A sum of squares for the transverse-field Ising model on the complete bipartite graph of 2 + 3 sites

Each site has a spin ½ with Pauli matrices X, Y, Z, and a string is a product of these. Enclose the lowest eigenvalue E₀ of
  (a) H = −3Z₁Z₃ − 3Z₁Z₄ − 3Z₁Z₅ − 3Z₂Z₃ − 3Z₂Z₄ − 3Z₂Z₅ − 5X₁ − 5X₂ − 5X₃ − 5X₄ − 5X₅
  (b) H = 3Z₁Z₃ + 3Z₁Z₄ + 3Z₁Z₅ + 4Z₂Z₃ + 4Z₂Z₄ + 4Z₂Z₅ − X₁ − 4X₂ − 3X₃ − 3X₄ − 3X₅

Bounds are rounded outwards (lower ones down, upper ones up). Unless stated otherwise, percentages come from the rounded numbers as printed.

(a) Giving each term its own lowest eigenvalue, E₀ ≥ −43. The aim is to write the energy as a constant plus squares A†A, whose means cannot be negative. H is unchanged by the site permutations (3 4 5), (1 2) and (3 4). Average the ground state over the group that these generate, and write ≃ between operators that then have equal means. Then H ≃ −18Z₁Z₃ − 10X₁ − 15X₃. In A†A, two strings with real coefficients leave a cross term only if they commute, and a relative factor i reverses that. Take
  A₁ = 2 − 6Z₁Z₃ + Z₁Z₄ + 5iZ₁Y₃ + Z₁Z₂
    A₁†A₁ = 67 − 24Z₁Z₃ + 4Z₁Z₄ + 4Z₁Z₂ − 12Z₃Z₄ − 60X₃ − 12Z₂Z₃ + 2Z₂Z₄ ≃ 67 − 30Z₁Z₃ + 4Z₁Z₂ − 12Z₃Z₄ − 60X₃
  A₂ = 12 − 4Z₂Z₄ − 3Z₂Z₅ − 10X₂ − 3iY₂Z₃ − Z₁Z₂ + 2Z₄Z₅
    A₂†A₂ = 283 − 108Z₂Z₄ − 88Z₂Z₅ − 240X₂ − 24Z₁Z₂ + 72Z₄Z₅ + 24X₂Z₃Z₄ + 8Z₁Z₄ + 18X₂Z₃Z₅ + 6Z₁Z₅ − 60Z₂Z₃ − 40X₂Z₄Z₅ + 6Z₁X₂Z₃ − 4Z₁Z₂Z₄Z₅ ≃ 283 − 242Z₁Z₃ − 240X₁ − 24Z₁Z₂ + 72Z₃Z₄ + 2X₁Z₃Z₄ + 6Z₁X₂Z₃ − 4Z₁Z₂Z₃Z₄
Let W = 6A₁†A₁ + A₂†A₂, and compare it with the energy term by term:
operator | coefficient in W | in 24H
Z₁Z₃ | 6·(−30) − 242 = −422 | −432
X₁ | −240 | −240
X₃ | 6·(−60) = −360 | −360
Z₁Z₂ | 6·4 − 24 = 0 | 0
Z₃Z₄ | 6·(−12) + 72 = 0 | 0
X₁Z₃Z₄ | 2 | 0
Z₁X₂Z₃ | 6 | 0
Z₁Z₂Z₃Z₄ | −4 | 0
1 | 6·67 + 283 = 685 | 0
So 24H ≃ W − 685 − 10Z₁Z₃ − 2X₁Z₃Z₄ − 6Z₁X₂Z₃ + 4Z₁Z₂Z₃Z₄. As ⟨W⟩ ≥ 0 and no string's mean exceeds 1 in size, E₀ ≥ (−685 − 10 − 2 − 6 − 4)/24 = −707/24 ≥ −29.4584.

For an upper bound, start from the state with X₁ = X₂ = X₃ = X₄ = X₅ = 1. With c = cos θ and s = sin θ, U = exp(iθG/2) has U†PU = cP + i·sPG if P anticommutes with G. Apply U in turn for
  G = Z₁Y₃, c₁ = 24/25, s₁ = 7/25
  G = Z₁Y₄, c₂ = 24/25, s₂ = 7/25
  G = Y₂Z₄, c₃ = 24/25, s₃ = 7/25
  G = Z₁Y₅, c₄ = 24/25, s₄ = 7/25
Only products of the fixed strings have nonzero means in the starting state, so ⟨Z₁Z₃⟩ = s₁ = 7/25, ⟨Z₁Z₄⟩ = s₂ = 7/25, ⟨Z₁Z₅⟩ = s₄ = 7/25, ⟨Z₂Z₃⟩ = s₁s₂s₃ = 343/15625, ⟨Z₂Z₄⟩ = s₃ = 7/25, ⟨Z₂Z₅⟩ = s₂s₃s₄ = 343/15625, ⟨X₁⟩ = c₁c₂c₄ = 13824/15625, ⟨X₂⟩ = c₃ = 24/25, ⟨X₃⟩ = c₁ = 24/25, ⟨X₄⟩ = c₂c₃ = 576/625, ⟨X₅⟩ = c₄ = 24/25. This gives ⟨H⟩ = −3·(7/25) − 3·(7/25) − 3·(7/25) − 3·(343/15625) − 3·(7/25) − 3·(343/15625) − 5·(13824/15625) − 5·(24/25) − 5·(24/25) − 5·(576/625) − 5·(24/25) ≤ −26.9233.

Hence −29.4584 ≤ E₀ ≤ −26.9233, a gap of 9.4% of the trial energy's depth below the spectrum's mean (at 0). Numerically (uncertified) E₀ ≈ −28.3913, so the upper bound has 58% of the slack. Of the unrounded lower bound's slack in the ground state, in shares rounded to add up, the squares in turn hold 24%, 11%, and the leftover terms 65%.

(b) Term by term, E₀ ≥ −35. H is unchanged by the site permutations (3 4 5) and (3 4). Average the ground state over the group that these generate, and write ≃ between operators that then have equal means. Then H ≃ 9Z₁Z₃ + 12Z₂Z₃ − X₁ − 4X₂ − 9X₃. Take
  A₁ = 10 + 9Z₁Z₅ − X₁ − 7X₅ + 2iZ₂Y₅
    A₁†A₁ = 235 + 180Z₁Z₅ − 20X₁ − 140X₅ + 36Z₁Z₂X₅ + 14X₁X₅ + 28Z₂Z₅ ≃ 235 + 180Z₁Z₃ − 20X₁ − 140X₃ + 36Z₁Z₂X₃ + 14X₁X₃ + 28Z₂Z₃
  A₂ = 10 + 9Z₂Z₄ + Z₂Z₅ − 4X₂ + 2iY₁Z₃ − 2iZ₁Y₃ + 2iZ₂Y₃ + 2iY₁Z₄ − 2iZ₁Y₄ − 2iZ₂Y₄ − 3iY₁Z₅
    A₂†A₂ = 231 + 180Z₂Z₄ + 20Z₂Z₅ − 80X₂ + 6Z₄Z₅ − 36Z₁Z₂X₄ − 36X₄ − 16Y₂Y₃ + 16Y₂Y₄ − 8X₁X₃ + 8Z₃Z₄ − 8Y₁Z₂Z₃Y₄ − 12Z₃Z₅ + 8Y₁Z₂Y₃Z₄ − 12Y₁Z₂Y₃Z₅ − 8X₁X₄ + 12Y₁Z₂Y₄Z₅ ≃ 231 + 200Z₂Z₃ − 80X₂ + 2Z₃Z₄ − 36Z₁Z₂X₃ − 36X₃ − 16X₁X₃
Let W = A₁†A₁ + A₂†A₂:
operator | in W | in 20H
Z₁Z₃ | 180 | 180
Z₂Z₃ | 28 + 200 = 228 | 240
X₁ | −20 | −20
X₂ | −80 | −80
X₃ | −140 − 36 = −176 | −180
Z₁Z₂X₃ | 36 − 36 = 0 | 0
X₁X₃ | 14 − 16 = −2 | 0
Z₃Z₄ | 2 | 0
1 | 235 + 231 = 466 | 0
So 20H ≃ W − 466 + 12Z₂Z₃ − 4X₃ + 2X₁X₃ − 2Z₃Z₄. Thus E₀ ≥ (−466 − 12 − 4 − 2 − 2)/20 = −243/10 = −24.3.

For an upper bound, take these blocks side by side (unnormalized, with Z = 1 on ↑):
  |↓⟩ on site 1, with ⟨X₁⟩ = 0, ⟨Z₁⟩ = −1
  |↑⟩ + 5|↓⟩ on site 2, with ⟨X₂⟩ = 5/13, ⟨Z₂⟩ = −12/13
  5|↑⟩ + |↓⟩ on site 3, with ⟨X₃⟩ = 5/13, ⟨Z₃⟩ = 12/13
  5|↑⟩ + |↓⟩ on site 4, with ⟨X₄⟩ = 5/13, ⟨Z₄⟩ = 12/13
  5|↑⟩ + |↓⟩ on site 5, with ⟨X₅⟩ = 5/13, ⟨Z₅⟩ = 12/13
A term's mean is the product of its parts' means in the blocks. This gives ⟨H⟩ = 3·(−1)·(12/13) + 3·(−1)·(12/13) + 3·(−1)·(12/13) + 4·(−12/13)·(12/13) + 4·(−12/13)·(12/13) + 4·(−12/13)·(12/13) − 4·(5/13) − 3·(5/13) − 3·(5/13) − 3·(5/13) = −3977/169 ≤ −23.5325.

Hence −24.3 ≤ E₀ ≤ −23.5325, a gap of 3.3% of the trial energy's depth below the spectrum's mean (at 0). Numerically E₀ ≈ −23.7291, so the lower bound has 74% of the slack. The squares hold 20%, 20%, and the leftover terms 60%.